One electron in H₆⁵⁺, with neighbouring nuclei 0.5 bohr apart

Nuclei of charges 1, 1, 1, 1, 1 and 1 are fixed on one triangle and then the other of a right prism with all edges 0.5 bohr. In atomic units and in the continuum, an electron has h = −∇²/2 − Σ Zₖ/rₖ. Bound its lowest level E.

Final and intermediate bounds are rounded outwards (lower ones down, upper ones up), with their coefficients and those of P rounded in the safe direction and distances between nuclei down. Gaps come from the printed bounds.

1. The united atom. With kinetic shares 1/6, 1/6, 1/6, 1/6, 1/6, 1/6, h is an average of atoms of charge 6, so E ≥ −6²/2 = −18.

2. One function on each nucleus. With K = (κ² − ∇²)/2, each 1/rₖ is K/κ on e^(−κrₖ) and at most K/(2κ) on its K-orthogonal complement (Coulomb Sturmians). In K's inner product their normalized overlap is S = (1 + κd)e^(−κd) at distance d. So h's nth level is at least −κ²/2 if Σ Zₖ + λₙ ≤ 2κ, where λₙ is the nth largest eigenvalue of SₖₗZₗ.
At κ = 4.26, S is at most 0.3720 (d = 0.5) and 0.1974 (d = 0.5√2), and λ₁ is at most the largest row sum:
nuclei 1, 2, 3, 4, 5 and 6: 1 + 3·0.3720 + 2·0.1974 ≤ 2.511
As 6 + 2.511 ≤ 2·4.26, E ≥ −4.26²/2 ≥ −9.074.

3. Sharing between pairs of nuclei. Take a charge 1/2 from each end of 1–5, 1–6, 2–4, 2–6, 3–4, 3–5, and share the kinetic energy in proportion to charge. That makes h an average of diatomics h′ with charges 3 and 3. Rounding a length down only lowers the lowest level of h′ (Lieb and Simon). Let R be a diatomic's length, and r₁ and r₂ the distances to its ends. Put ξ = (r₁ + r₂)/R, η = (r₂ − r₁)/R, x = η² and ψ = (ξ + c)^σ·e^(−pξ)P(x), with σ = 6R/(2p) − 1. Then h′ψ/ψ + 2p²/R² = (GP/P − f)/(2r₁r₂), where y = 1/(ξ + c),
f = σ[2pc + σ + 1 − 2(p(c² − 1) + cσ)y + (σ − 1)(c² − 1)y²] and GP = (1 − x)(p²P − 2P′ − 4xP″) + 4xP′.
By Barta's inequality, P > 0 and GP ≥ P·max f prove that h′ is at least −2p²/R². P comes from the power series, and a polynomial is nonnegative on [0, 1] if its coefficients' running sums are.
R = 0.707, p = 1.56: σ = 4.242/3.12 − 1 ≈ 0.35962, and c = 0.9 gives f ≤ 1.499 − 0.019y + 0.044y² ≤ 1.502 for 0 < y ≤ 1/1.9. P = 1 + 0.46x + 0.06x² has GP − 1.502P = 0.0116 + 0.034936x + 0.13644x² − 0.146016x³, with running sums 0.0116, 0.046536, 0.182976, 0.03696. So h′ ≥ −2·1.56²/0.707² ≥ −9.738.
Hence E ≥ −9.738.

4. A trial state. Put (3 + 3s + s²)e^(−s) at the centre of charge, with s = 5r. Its kinetic energy is (3/22)·5², and its potential is 5·v(s), with v = 1/s − (1/s + 148/99 + 98s/99 + 4s²/11 + 2s³/27 + 2s⁴/297)e^(−2s).
Charge 6 at distance 0.5√(7/12): s ≤ 1.9095 and v ≥ 0.39551.
So E ≤ (3/22)·5² − 5·(6·0.39551) ≤ −8.456.

Result: −9.074 ≤ E ≤ −8.456. Relative to the trial state's total binding, 8.456, the gaps are 113% (united atom), 7.3% (Sturmians) and 15.2% (pairs of nuclei). A Gaussian basis gives −8.532 (uncertified), 0.542 above the lower bound and 0.076 below the upper. The nuclei repel by 9/0.5 + 6/(0.5√2) ≥ 26.485, so the total is at least 17.411, above the −1/2 of separated nuclei.

Second case. Nuclei of charges 1, 1, 1, 1, 1 and 1 are fixed on one triangle and then the other of a right prism with all edges 0.8 bohr.

1. The united atom. As in the last case.

2. One function on each nucleus.
At κ = 3.86, S is at most 0.1864 (d = 0.8) and 0.0681 (d = 0.8√2), and λ₁ is at most the largest row sum:
nuclei 1, 2, 3, 4, 5 and 6: 1 + 3·0.1864 + 2·0.0681 ≤ 1.696
As 6 + 1.696 ≤ 2·3.86, E ≥ −3.86²/2 ≥ −7.450.

3. Sharing between pairs of nuclei. Take a charge 1/2 from each end of 1–5, 1–6, 2–4, 2–6, 3–4, 3–5, and share the kinetic energy in proportion to charge. That makes h an average of diatomics h′ with charges 3 and 3. Rounding a length down only lowers the lowest level of h′ (Lieb and Simon).
R = 1.13, p = 2.23: σ = 6.78/4.46 − 1 ≈ 0.52018, and c = 0.9 gives f ≤ 2.879 − 0.046y + 0.048y² ≤ 2.879 for 0 < y ≤ 1/1.9. P = 1 + 1.046x + 0.291x² + 0.041x³ has GP − 2.879P = 0.0019 + 0.0013194x − 0.0023285x² + 0.360736x³ − 0.2038889x⁴, with running sums 0.0019, 0.0032194, 0.0008909, 0.3616269, 0.157738. So h′ ≥ −2·2.23²/1.13² ≥ −7.790.
Hence E ≥ −7.790 = −7.79.

4. A trial state. Put (3 + 3s + s²)e^(−s) at the centre of charge, with s = 3.8r. Its kinetic energy is (3/22)·3.8², and its potential is 3.8·v(s), with v = 1/s − (1/s + 148/99 + 98s/99 + 4s²/11 + 2s³/27 + 2s⁴/297)e^(−2s).
Charge 6 at distance 0.8√(7/12): s ≤ 2.3219 and v ≥ 0.36037.
So E ≤ (3/22)·3.8² − 3.8·(6·0.36037) ≤ −6.247.

Result: −7.450 ≤ E ≤ −6.247. Relative to the trial state's total binding, 6.247, the gaps are 188% (united atom), 19.3% (Sturmians) and 24.7% (pairs of nuclei). A Gaussian basis gives −6.348 (uncertified). The nuclei repel by 9/0.8 + 6/(0.8√2) ≥ 16.553, so the total is at least 9.103, above the −1/2 of separated nuclei.

Third case. Nuclei of charges 1, 1, 1, 1, 1 and 1 are fixed on one triangle and then the other of a right prism with all edges 1.2 bohr.

1. The united atom. As in the last case.

2. One function on each nucleus.
At κ = 3.62, S is at most 0.0694 (d = 1.2) and 0.0154 (d = 1.2√2), and λ₁ is at most the largest row sum:
nuclei 1, 2, 3, 4, 5 and 6: 1 + 3·0.0694 + 2·0.0154 = 1.239
As 6 + 1.239 ≤ 2·3.62, E ≥ −3.62²/2 ≥ −6.553.

3. Sharing between pairs of nuclei. Take a charge 1/2 from each end of 1–5, 1–6, 2–4, 2–6, 3–4, 3–5, and share the kinetic energy in proportion to charge. That makes h an average of diatomics h′ with charges 3 and 3. Rounding a length down only lowers the lowest level of h′ (Lieb and Simon).
R = 1.69, p = 3.06: σ = 10.14/6.12 − 1 ≈ 0.65686, and c = 0.9 gives f ≤ 4.707 − 0.012y + 0.043y² ≤ 4.713 for 0 < y ≤ 1/1.9. P = 1 + 2.32x + 1.27x² + 0.32x³ has GP − 4.713P = 0.0106 + 0.105792x − 0.01729x² + 3.03642x³ − 2.996352x⁴, with running sums 0.0106, 0.116392, 0.099102, 3.135522, 0.13917. So h′ ≥ −2·3.06²/1.69² ≥ −6.557.
Hence E ≥ −6.557.

4. A trial state. Put (3 + 3s + s²)e^(−s) at the centre of charge, with s = 2.8r. Its kinetic energy is (3/22)·2.8², and its potential is 2.8·v(s), with v = 1/s − (1/s + 148/99 + 98s/99 + 4s²/11 + 2s³/27 + 2s⁴/297)e^(−2s).
Charge 6 at distance 1.2√(7/12): s ≤ 2.5663 and v ≥ 0.34030.
So E ≤ (3/22)·2.8² − 2.8·(6·0.34030) ≤ −4.647.

Result: −6.553 ≤ E ≤ −4.647. Relative to the trial state's total binding, 4.647, the gaps are 287% (united atom), 41.0% (Sturmians) and 41.1% (pairs of nuclei). A Gaussian basis gives −4.757 (uncertified). The nuclei repel by 9/1.2 + 6/(1.2√2) ≥ 11.035, so the total is at least 4.482, above the −1/2 of separated nuclei.